Grand potential of free fermions on a three-dimensional net with coordination 5 and 9 at T = 1/2

The infinite net has sites A and B in each cell (r₁,r₂,r₃). The bonds are A–A(0,0,1), A–B, A–B(−1,0,0), A–B(0,−1,0), B–B(1,0,0), B–B(0,0,1), B–B(1,0,−1) and their translates, where a bare letter means cell 0. Spinless fermions hop with the one-particle matrix h, whose elements are −1 on every bond, with site energies 2 on A and 0 on B measured from the chemical potential. With Boltzmann's constant 1, bound W = 1/2 − T ln 2 − Ω, where Ω is the grand potential per site.

Bounds are rounded outwards (lower ones down, upper ones up), and the gaps between them come from the printed numbers.

Over h's eigenvalues ε, Ω = ⟨ε⟩/2 − T⟨ln 2cosh(ε/2T)⟩. So W is the mean of g(x) = (1/2) ln cosh(√x) over the spectrum of x = h². As a sum of T ln(1 + x/ν²) over Matsubara frequencies ν, g has derivatives of alternating sign. The absolute entries of h map the site weights (2, 3) to (17, 24), at most 17/2 times as much, so x ≤ 289/4.

Summing the squares in a row of hᵏ gives the diagonal of h²ᵏ.
At A, h²: 2² + 5×1² = 9; h⁴: 9² + 2×4² + 2×3² + 5×2² + 18×1² = 169; h⁶: 30² + 2×25² + 2×20² + 19² + 6×6² + 8×4² + 28×3² + 5×2² + 32×1² = 3959.
At B, h²: 9×1² = 9; h⁴: 9² + 4×3² + 15×2² + 20×1² = 197; h⁶: 2×26² + 2×24² + 2×20² + 3×19² + 10² + 2×9² + 4×8² + 8×6² + 4×5² + 4×4² + 34×3² + 13×2² + 22×1² = 5737.

For k = 0, 1, …, the moments mₖ = ⟨xᵏ⟩ begin 1, 9, 183, 4848, 148863, 5060344, 185507370, 7205175826. The means of (289/4 − x)xᵏ begin 253/4, 1869/4, 33495/4, 201405, 22780031/4, 180102484.

A Gauss, Radau or Lobatto rule replaces the spectrum by a few weighted nodes with the same moments up to order K, fixing none, one or both ends of x's range as nodes. The others are the roots of a polynomial that is orthogonal under the weight which vanishes at those ends. The rule integrates a Hermite interpolant of g, whose remainder has one sign, so rules with a node at 0 give lower bounds and the others upper bounds.
K = 1: Lobatto gives (253/289) g(0) + (36/289) g(289/4), so W ≥ 0.486.
   Gauss gives g(9), so W ≤ 1.155.
K = 2: Radau gives (34/61) g(0) + (27/61) g(61/3), so W ≥ 0.844.
   Radau gives 0.97514 g(1869/253) + 0.02486 g(289/4) ≈ 0.9894 + 0.0970, so W ≤ 1.087.
K = 3: Lobatto gives 0.5146 g(0) + 0.4799 g(1595/89) + 0.005530 g(289/4) ≈ 0 + 0.8495 + 0.0216, so W ≥ 0.871.
   Gauss, from the roots of 34x² − 1067x + 3381, gives 0.7762 g(3.576) + 0.2238 g(27.81) ≈ 0.474 + 0.513, so W ≤ 0.987.
K = 4: Radau, from the roots of 1127x² − 50287x + 415425, gives 0.4070 g(0) + 0.48260 g(10.947) + 0.1104 g(33.67) ≈ 0 + 0.631 + 0.282, so W ≥ 0.913.
   Radau, from the roots of x² − 28.35x + 77.05, gives 0.7357 g(3.045) + 0.2628 g(25.31) + 0.001505 g(289/4) ≈ 0.398 + 0.570 + 0.006, so W ≤ 0.974.
K = 5: Lobatto, from the roots of x² − 40.6256x + 297.022, gives 0.38109 g(0) + 0.47646 g(9.562) + 0.14199 g(31.06) + 0.00046486 g(289/4) ≈ 0 + 0.572 + 0.346 + 0.002, so W ≥ 0.920.
   Gauss, from the roots of 507249x³ − 29605963x² + 405787922x − 693343221, gives 0.6269 g(1.987) + 0.3203 g(17.86) + 0.05282 g(38.52) ≈ 0.243 + 0.566 + 0.146, so W ≤ 0.955.

Gaps are relative to the last row's midpoint, W ≈ 0.940, and some odd K are skipped.
K | W ≥ | W ≤ | gap/W
6 | 0.931 | 0.951 | 2.1%
7 | 0.934 | 0.946 | 1.3%
8 | 0.9377 | 0.9442 | 0.69%
10 | 0.9394 | 0.9418 | 0.26%
12 | 0.94010 | 0.94093 | 0.088%
14 | 0.94032 | 0.94063 | 0.033%
These rules and 14 exact moments took 0.3 s. The high-temperature series begins 9/4 − 61/8 + 808/15 − 843557/1680 ≈ −453.6, with growing terms. Over a range of T, K = 8 gives:
T | W ≥ | W ≤
2 | 0.477430 | 0.477431
1 | 0.72950 | 0.72974
1/2 | 0.9377 | 0.9442
1/4 | 1.063 | 1.092
1/8 | 1.128 | 1.177

Now reverse the hopping's sign on the A–A(0,0,1) bonds.
At A, h²: 2² + 5×1² = 9; h⁴: 9² + 2×4² + 2² + 20×1² = 137; h⁶: 30² + 2×17² + 15² + 2×14² + 2×6² + 2×5² + 2×4² + 6×3² + 11×2² + 52×1² = 2399.
At B, h²: 9×1² = 9; h⁴: 9² + 2×3² + 11×2² + 22×1² = 165; h⁶: 2×22² + 2×20² + 2×19² + 15² + 2×14² + 10² + 4×8² + 2×7² + 6×6² + 2×5² + 2×4² + 18×3² + 17×2² + 40×1² = 4129.
The moments become 1, 9, 151, 3264, 84879, 2545064, …, first differing at m₂. With the same K for both models, it takes K = 5 to prove that this lowers Ω, by W ≥ 0.973 against the old bound, W ≤ 0.955.